Temple's bound for H₆⁵⁺ as a piece of the body-centred cubic lattice

Nuclei 1–6, each of charge 1, are fixed at (0,0,0), (0,0,2), (1,1,1), (1,3,3), (2,2,2) and (3,3,3), in units of 1.5/√3. An electron in ℝ³, at distances r₁, …, r₆ from them, has H = −½Δ − 1/r₁ − … − 1/r₆ in atomic units. We enclose its ground energy E from a trial function's mean ⟨H⟩ and variance σ².

Bounds are rounded outwards (lower ones down, upper ones up), and gaps come from the printed numbers. Each basis's ⟨H⟩ and Eckart's numerator are rounded up, and ρ and Eckart's denominator down.

The point group C₂ makes the sites within {1,6}, {2,4} and {3,5} equivalent. The distances, which the sums use unrounded, are
site | to 1 | to 2 | to 3 | to 4 | to 5 | to 6 | others' charge/distance, summed | ⟨H⟩ in its 1s orbital
1 | 0 | 1.73 | 1.5 | 3.77 | 3 | 4.5 | 2.06 | −2.43
2 | 1.73 | 0 | 1.5 | 2.87 | 2.45 | 3.77 | 2.27 | −2.62
3 | 1.5 | 1.5 | 0 | 2.45 | 1.5 | 3 | 2.74 | −2.98

The ground state has no node, so the group leaves it unchanged, and all trial functions below are invariant too. If ρ is at most the next level of that symmetry, then ⟨(H−E)(H−ρ)⟩ ≥ 0, so E ≥ ⟨H⟩ − σ²/(ρ − ⟨H⟩) once ⟨H⟩ < ρ. Birman–Schwinger with N Sturmian shells on each of the 6 sites and a bounded tail certifies these floors under the first three such levels:
N | lowest | second | third | time
2 | −4.05 | −3.55 | −3.51 | 20 ms
4 | −3.41 | −2.47 | −2.40 | 30 ms
6 | −3.35 | −2.35 | −2.24 | 0.1 s
8 | −3.34 | −2.33 | −2.21 | 0.5 s
10 | −3.335 | −2.317 | −2.196 | 2.5 s
So take ρ = −2.32.

As a first trial function u, add up
2e^(−0.8rᵢ²) + 2e^(−5rᵢ²) for i = 1,6;
4e^(−0.8rᵢ²) + 2e^(−5rᵢ²) for i = 2,4;
e^(−0.15rᵢ²) + 10e^(−0.8rᵢ²) + 5e^(−5rᵢ²) for i = 3,5.
With T = −½Δ and V = T − H, normalized u has ⟨T⟩ = 0.705, ⟨V⟩ = 3.992, ‖Tu‖² = 1.562, 2⟨Tu,Vu⟩ = 8.005 and ⟨V²⟩ = 17.729. So ⟨H⟩ is in [−3.288, −3.287] and σ² = ‖Hu‖² − ⟨H⟩² ≈ 1.562 − 8.005 + 17.729 − 10.809, from unrounded integrals, is at most 0.477, which gives E ≥ −3.288 − 0.477/0.967 ≥ −3.79.

Now give each site Gaussians with exponents 0.04×2.5ʲ, j = 0–31 for s, 1–10 for p, 1–6 for d and 2–4 for f, and keep their combinations of that symmetry; the interval integrals take 10 s. Temple uses the Ritz vector, and Lehmann's bound is Temple's maximized over the basis, which grows in j or in angular momentum, whichever gives the smaller σ². The split is the percentage of σ² within 0.1 of a site, from 0.1 to 1, and beyond 1 (uncertified).
basis | size | ⟨H⟩ | σ² ≤ | split | Temple | Lehmann | its gap/(−E)
s, j≤3 | 12 | −3.251 | 0.756 | 39/51/10 | −4.07 | −3.98 | 22%
s, j≤6 | 21 | −3.306 | 0.402 | 75/20/5 | −3.72 | −3.67 | 11%
s, j≤10 | 33 | −3.308 | 0.127 | 50/35/15 | −3.44 | −3.43 | 3.7%
sp, j≤10 | 123 | −3.3299 | 0.0671 | 92/6/2 | −3.397 | −3.393 | 1.9%
sp, j≤15 | 138 | −3.3299 | 0.0121 | 58/30/12 | −3.342 | −3.341 | 0.33%
sp, j≤20 | 153 | −3.32998 | 0.00602 | 16/61/23 | −3.3360 | −3.3350 | 0.15%
spd, j≤20 | 243 | −3.330584 | 0.000851 | 78/13/9 | −3.33143 | −3.33140 | 0.025%
spd, j≤25 | 258 | −3.330584 | 0.000267 | 29/42/29 | −3.33085 | −3.33082 | 0.0071%
spdf, j≤25 | 321 | −3.330598 | 0.000116 | 63/26/11 | −3.33072 | −3.33071 | 0.0034%
spdf, j≤31 | 339 | −3.3305984 | 5.23×10⁻⁵ | 18/57/25 | −3.330651 | −3.330641 | 0.0013%
In the last row Temple's bound is 5.23×10⁻⁵/1.01 ≈ 5.2×10⁻⁵ under ⟨H⟩, and beats the Sturmian floor −3.335.

Raising the top exponent from 381 to 37253 divides σ² by 5.5 and lifts Temple's bound by 0.055, while the unrounded ⟨H⟩ moves by 6×10⁻⁶. A missing cusp costs variance in proportion to (charge × ψ)² at the site. The best ψ has |ψ| = 0.16 at {1,6}, |ψ| = 0.24 at {2,4} and |ψ| = 0.51 at {3,5}, which, counting every site, predicts shares of 7%, 17% and 76%; within 0.1 of the sites, the row sp, j≤10 has 7%, 17% and 76% (rounded to total 100%).

Leaving out some of the 339 functions moves the two unrounded bounds as follows:
left out | ⟨H⟩ rises by | Lehmann falls by
j>10 | 6.1×10⁻⁶ | 0.058
exponents up to 0.1 | 4.3×10⁻⁷ | 1.2×10⁻⁶
p | 0.00085 | 0.0075
d | 0.00038 | 0.0028
f | 1.4×10⁻⁵ | 0.00011
those on {1,6} | 0.0029 | 0.0097
those on {2,4} | 0.0075 | 0.0070
those on {3,5} | 0.044 | 0.076

The second level's floor from N = 2, −3.55, is under E itself and can't serve as ρ. With ρ = −2.47 from N = 4, Temple's last gap would be 6.1×10⁻⁵ in place of 5.2×10⁻⁵. Ignoring symmetry, ρ couldn't exceed the first excited level, about −2.890 (uncertified), which would widen the gap at least 2.2-fold. Lehmann's method with two levels under ρ = −2.2 gives E ≥ −3.330636. Its floor for the second level of this symmetry, with the second Ritz value, puts that level in [−2.31124, −2.31086], which is [1.01935, 1.01978] above E. By Eckart's inequality, at most (⟨H⟩ − E)/(ρ − E) ≤ 3.8×10⁻⁵/1.01 ≤ 3.8×10⁻⁵ of the last Ritz vector's squared norm lies outside the true state. Altogether −3.330636 ≤ E ≤ −3.3305984.